When do the charges 1 and −3 bind the state (1,2,0)?

An electron in ℝ³ has H = −½Δ − 1/r_A + 3/r_B in atomic units, with A and B fixed R apart. In ξ = (r_A+r_B)/R and η = (r_B−r_A)/R, that state has axial angular momentum m = 0, one node in ξ and 2 nodes in η. We enclose the critical distance R* beyond which its energy E is negative.

Bounds are rounded outwards (lower ones down, upper ones up). Gaps and percentages come from the printed bounds, and the last table's shares are rounded down.

Far apart it is A's n = 4 parabolic state with n₁ = 1 and n₂ = 2, and E ≈ −1/32 + 3/R + 18/R², whose first two terms cancel at R = 96. By scaling, a level once bound stays so as R grows. At zero energy, 2r_Ar_B·H splits into X = −∂(ξ²−1)∂ + 2Rξ and Y = −∂(1−η²)∂ − 4Rη. The state is bound exactly when X's second eigenvalue α and Y's third β have α + β < 0.
Put κ² = 4R and x = κ(ξ−1). Expand in Laguerre functions, f = e^(−x/2) Σ cₖLₖ(x). X is the diagonal κ(2k+1) + κ²/2 + ¼, plus D†D with D = x d/dx + ½. D†D is a sum of squares, Σ ¼[k·cₖ₋₁ − (k+1)cₖ₊₁]². On series Σ (2l+1)uₗPₗ(η) of Legendre polynomials, Y has the form Σ [(2l+1)(l²+l−4R)uₗ² + 4R(l+1)(uₗ−uₗ₊₁)²]. Dropping squares lowers every eigenvalue, setting coefficients to zero raises it, and the negative pivots of Gaussian elimination count a form's negative eigenvalues. Forms are shown rounded, but their pivots come from the exact ones.

Take κ = 19, so R = 90.25, and drop the squares that reach k ≥ 3 or l ≥ 13. X − 236 leaves a tail ≥ 77.7 and
−36.25c₀² + 1.75c₁² + 39.75c₂² + 0.25c₁² + 0.25(c₀ − 2c₂)²,
with the pivots −36.0 (c₀), 2.00 (c₁), 40.8 (c₂), so α ≥ 236. Y + 236 leaves a tail ≥ 57.0 and this matrix:
l | diagonal | to l+1 | pivot
0 | 236 | −361 | 236
1 | 714 | −722 | 162
2 | 1210 | −1083 | −2012
3 | 1736 | −1444 | 2319
4 | 2304 | −1805 | 1405
5 | 2926 | −2166 | 607
6 | 3614 | −2527 | −4117
7 | 4380 | −2888 | 5931
8 | 5236 | −3249 | 3830
9 | 6194 | −3610 | 3438
10 | 7266 | −3971 | 3475
11 | 8464 | −4332 | 3926
12 | 5107 | – | 327
With 2 negative pivots, β ≥ −236, so R* ≥ 90.25.

Take κ = 21, so R = 110.25, and zero the coefficients with k ≥ 3 or l ≥ 13. X − 290 leaves the form
−48.25c₀² − 6.25c₁² + 35.75c₂² + 0.25c₁² + 0.25(c₀ − 2c₂)² + 0.25(2c₁)² + 0.25(3c₂)²,
with the pivots −48.0 (c₀), −5.00 (c₁), 39.0 (c₂), so α < 290. Y + 290 leaves this matrix:
l | diagonal | to l+1 | pivot
0 | 290 | −441 | 290
1 | 876 | −882 | 205
2 | 1480 | −1323 | −2308
3 | 2114 | −1764 | 2872
4 | 2790 | −2205 | 1707
5 | 3520 | −2646 | 671
6 | 4316 | −3087 | −6115
7 | 5190 | −3528 | 6748
8 | 6154 | −3969 | 4310
9 | 7220 | −4410 | 3565
10 | 8400 | −4851 | 2944
11 | 9706 | −5292 | 1713
12 | 11150 | – | −5195
With 3 negative pivots, β < −290, so R* < 110.25.

With R tuned, longer cuts close in on R*:
Laguerre terms | Legendre terms | R* ≥ | R* < | gap/R* | time
3 | 4 | 32.2 | none | – | 5 ms
3 | 7 | 49.3 | none | – | 4 ms
3 | 10 | 82 | 158 | 77% | 6 ms
3 | 13 | 93.2 | 102.4 | 9.3% | 8 ms
3 | 16 | 98.1 | 99.4 | 1.3% | 7 ms
4 | 19 | 99.3036 | 99.3059 | 0.0023% | 9 ms
6 | 22 | 99.3056215 | 99.3056251 | 3.6×10⁻⁶% | 10 ms
The estimate 96 was 3.3% too small.

Past 99.3, separation at E < 0 encloses the energy:
R | E | share of −1/32, at least | large-R series
110 | [−0.00345, −0.00302] | 9.6% | −0.00249
130 | [−0.00740, −0.00739] | 23% | −0.00711
160 | [−0.0120, −0.0119] | 38% | −0.0118
200 | [−0.0159, −0.0158] | 50% | −0.0158
300 | [−0.0211, −0.0210] | 67% | −0.0211
500 | [−0.0252, −0.0251] | 80% | −0.0252